The critical coupling of a confined well on the line

(a) A particle on the line is kept in |x| < 1, with ψ = 0 at |x| = 1. It has H = p² − λv, with ħ = 1 and v = 1 + 2|x|. Enclose the coupling λ₁ above which it has a negative level among odd states.
(b) As in (a), with v = 1 + 3|x|.

Bounds are rounded outwards (lower ones down, upper ones up), and β is rounded up. Gaps and percentages come from the rounded numbers as printed.

(a) Writing ψ = xf(|x|) makes f a radial function in 3 dimensions, with ∇²f = f″ + 2f′/x and weight x². Below, x stands for |x|. The wall sets f(1) = 0. Let G invert f ↦ −∇²f; here Gxⁿ = (1 − xⁿ⁺²)/((n + 2)(n + 3)). Then 1/λ₁ is the top eigenvalue of the positive Birman–Schwinger operator K = Gv. The trace of K is (Gv)(0) = 1/6 + 1/6 = 1/3, so λ₁ ≥ 3.

For f > 0 and g = Kf, −∇²g = vf, so Barta's inequality and the Rayleigh quotient of g give inf f/g ≤ λ₁ ≤ ∫vfg/∫vg². Integrals use ∫xⁿ = 1/(n + 3) with the weight.

With f = 1 − x², vf = 1 + 2x − x² − 2x³ and g = (1/60)h, where h = 13 − 10x² − 10x³ + 3x⁴ + 4x⁵.
  (13 + 13x + 3x² − 7x³ − 4x⁴)(f/g − 55/12) = 5/12 + 5x/12 − 55x²/4 + 385x³/12 + 55x⁴/3 = (x − 1/4)²(275/48 + 165x/4 + 55x²/3) + 15/256 + 45x/64 ≥ 0
  ∫vfh = 13/3 + 13/2 − 23/5 − 28/3 − 1 + 5 + 25/9 − 1 − 8/11 = 1931/990
  ∫vh² = 169/3 + 169/2 − 52 − 130 − 342/7 + 165/2 + 72 − 6 − 351/11 − 59/6 + 64/13 + 16/7 = 47933/2002
So λ₁ ≥ 55/12 > 4.583 and λ₁ ≤ 60·(1931/990)/(47933/2002) < 4.888.

By the trace, K's other eigenvalues are at most 1/3 − 143799/702884 ≤ 0.13 = β. This f has ∫vf² = 1/3 + 1/2 − 2/5 − 2/3 + 1/7 + 1/4 = 67/420, and Temple's inequality for K gives λ₁ ≥ (∫vfg − β∫vf²)/(∫vg² − β∫vfg) = (1931/59400 − 0.13·(67/420))/(47933/7207200 − 0.13·(1931/59400)) > 4.854.

So 4.854 ≤ λ₁ ≤ 4.888, a gap of 0.70% of λ₁ itself. Numerically (uncertified) λ₁ ≈ 4.8826. On the same scale the lower bounds 3.000, 4.583 and 4.854 miss it by 39%, 6.1% and 0.59%, and the upper by 0.11%.

(b) The trace of K is (Gv)(0) = 1/6 + 1/4 = 5/12, so λ₁ ≥ 12/5 = 2.4.

With f = 1 − x², vf = 1 + 3x − x² − 3x³ and g = (1/60)h, where h = 16 − 10x² − 15x³ + 3x⁴ + 6x⁵.
  (16 + 16x + 6x² − 9x³ − 6x⁴)(f/g − 270/73) = 60/73 + 60x/73 − 1620x²/73 + 2430x³/73 + 1620x⁴/73 = (x − 1/3)²(540/73 + 3510x/73 + 1620x²/73) + 30x/73 ≥ 0
  ∫vfh = 16/3 + 12 − 26/5 − 31/2 − 32/7 + 15/2 + 20/3 − 3/2 − 18/11 = 2381/770
  ∫vh² = 256/3 + 192 − 64 − 240 − 1244/7 + 135 + 547/3 + 57/2 − 801/11 − 159/4 + 144/13 + 54/7 = 81811/1716
So λ₁ ≥ 270/73 > 3.6986 and λ₁ ≤ 60·(2381/770)/(81811/1716) < 3.8916.

By the trace, K's other eigenvalues are at most 5/12 − 572677/2228616 ≤ 0.16 = β. This f has ∫vf² = 1/3 + 3/4 − 2/5 − 1 + 1/7 + 3/8 = 169/840, and Temple's inequality for K gives λ₁ ≥ (∫vfg − β∫vf²)/(∫vg² − β∫vfg) = (2381/46200 − 0.16·(169/840))/(81811/6177600 − 0.16·(2381/46200)) > 3.8713.

So 3.8713 ≤ λ₁ ≤ 3.8916, a gap of 0.52% of λ₁ itself. Numerically (uncertified) λ₁ ≈ 3.88828. On the same scale the lower bounds 2.4000, 3.6986 and 3.8713 miss it by 38%, 4.9% and 0.44%, and the upper by 0.085%.